The transverse-field Ising model on a 2×6 grid, at Γ = 3

With Pauli matrices on 12 sites, H = C − Γ Σ Xᵢ and C = Σ J ZᵢZⱼ over 16 bonds:
J = 1 on 1–2, 1–7, 2–3, 2–8, 3–4, 3–9, 4–5, 4–10, 5–6, 5–11, 6–12, 7–8, 8–9, 9–10, 10–11, 11–12
Bound the lowest energy E₀.

Bounds are rounded outwards (lower ones down, upper ones up), and the values g(b) are rounded down before they are summed. Errors come from the printed bounds.

C is least, −16, in 2 configurations, such as {2,4,6,7,9,11} down. So −16 − 12×3 = −52 ≤ E₀ ≤ −36, the energy with every X = 1. Give each site half of its bonds' energy, of size at most ½Σ|J|. Xᵢ anticommutes with that, so E₀ ≥ −4×√(3² + 1²) − 8×√(3² + 1.5²) ≥ −39.482.

No off-diagonal element is positive, so E₀ ≥ min Hψ/ψ over configurations, for any ψ > 0 (Barta). Take ψ = r^(C/2) with r = 0.851. If flipping site i raises C by 2bᵢ, then Hψ/ψ = Σ g(bᵢ) with g(b) = −b/2 − 3×0.851ᵇ, which is at least −3.349 at b = 3, −3.173 at 2, −3.053 at 1, −3 at 0, −3.026 at −1, −3.143 at −2, −3.368 at −3. The worst configuration at each value of C:
C | configurations | down spins of the worst | Hψ/ψ
−16 | 2 | {2,4,6,7,9,11} | 8g(3) + 4g(2) ≥ −39.484
−12 | 18 | {1,3,5,8,10} | 7g(3) + 2g(2) + g(1) + g(0) + g(−2) ≥ −38.985
−10 | 40 | {2,4,6,7,9} | 5g(3) + 3g(2) + 2g(1) + g(0) + g(−3) ≥ −38.738
−8 | 92 | {3,5,8,10} | 6g(3) + 2g(1) + 2g(0) + 2g(−2) ≥ −38.486
−6 | 264 | {2,4,7,9} | 5g(3) + 2g(2) + g(1) + g(−1) + 2g(−2) + g(−3) ≥ −38.824
−4 | 462 | {1,3,6,8} | 3g(3) + 3g(2) + g(1) + g(0) + 2g(−1) + 2g(−3) ≥ −38.407
−2 | 720 | {2,4,9} | 4g(3) + 2g(1) + g(0) + g(−1) + 3g(−2) + g(−3) ≥ −38.325
0 | 900 | {1,3,8} | 3g(3) + 2g(2) + g(1) + g(−1) + 2g(−2) + 3g(−3) ≥ −38.862
2 | 720 | {2,6,7} | g(3) + 3g(2) + g(1) + g(0) + 2g(−1) + 4g(−3) ≥ −38.445
4 | 462 | {3,8} | 2g(3) + 2g(1) + g(0) + g(−1) + 3g(−2) + 3g(−3) ≥ −38.363
6 | 264 | {2,7} | g(3) + 2g(2) + g(1) + g(−1) + 2g(−2) + 5g(−3) ≥ −38.9
8 | 92 | {1,6} | 2g(2) + 2g(0) + 2g(−1) + 6g(−3) ≥ −38.606
10 | 40 | {2} | g(3) + g(0) + 2g(−1) + 3g(−2) + 5g(−3) ≥ −38.67
12 | 18 | {1} | g(2) + g(0) + g(−1) + 2g(−2) + 7g(−3) ≥ −39.061
16 | 2 | {} | 4g(−2) + 8g(−3) ≥ −39.516
So Barta's bound is E₀ ≥ −39.516.

The eigenvector certifies −37.42339 ≤ E₀ ≤ −37.42338. It has mean X ≈ 0.95, and weight ≈ 0.0091 on the 2 minima of C. Optimized Barta and Rayleigh bounds, with sizes counted after symmetry, and errors from that upper end relative to the 1.42338 that it gains below −36:
  log ψ ∝ C (1 parameter): −39.491 (145%) and −37.390 (2.3%)
  a weight per bond (6 parameters): −39.429 (141%) and −37.390 (2.3%)
  + ZᵢZⱼ at distance 2 (11 parameters, 0.2 s): −37.841 (29%) and −37.4215 (0.13%)
  + all ZᵢZⱼ (21 parameters, 0.1 s): −37.542 (8.3%) and −37.42318 (0.014%)
  + any function of each bᵢ (23 parameters, 0.2 s): −37.482 (4.1%) and −37.42330 (<0.01%)
Minimizing ⟨H⟩ subject only to ⟨O†O⟩ ≥ 0 needs no enumeration. It gives −37.472 (3.4%; 66 moments) with O spanned by 1 and single Paulis, −37.472 (3.4%; 135 moments) with bond ZZ too and −37.4247 (0.093%; 819 moments, 1 s) with all bond strings.

The two simple lower bounds at other fields, each retuned:
Γ | anticommutation ≥ | r | Barta ≥ | E₀ ≤
0.25 | −16.29 | 0.422 | −16.33 | −16.14
1 | −20.08 | 0.666 | −20.14 | −18.38
10 | −121.10 | 0.9514 | −121.11 | −120.40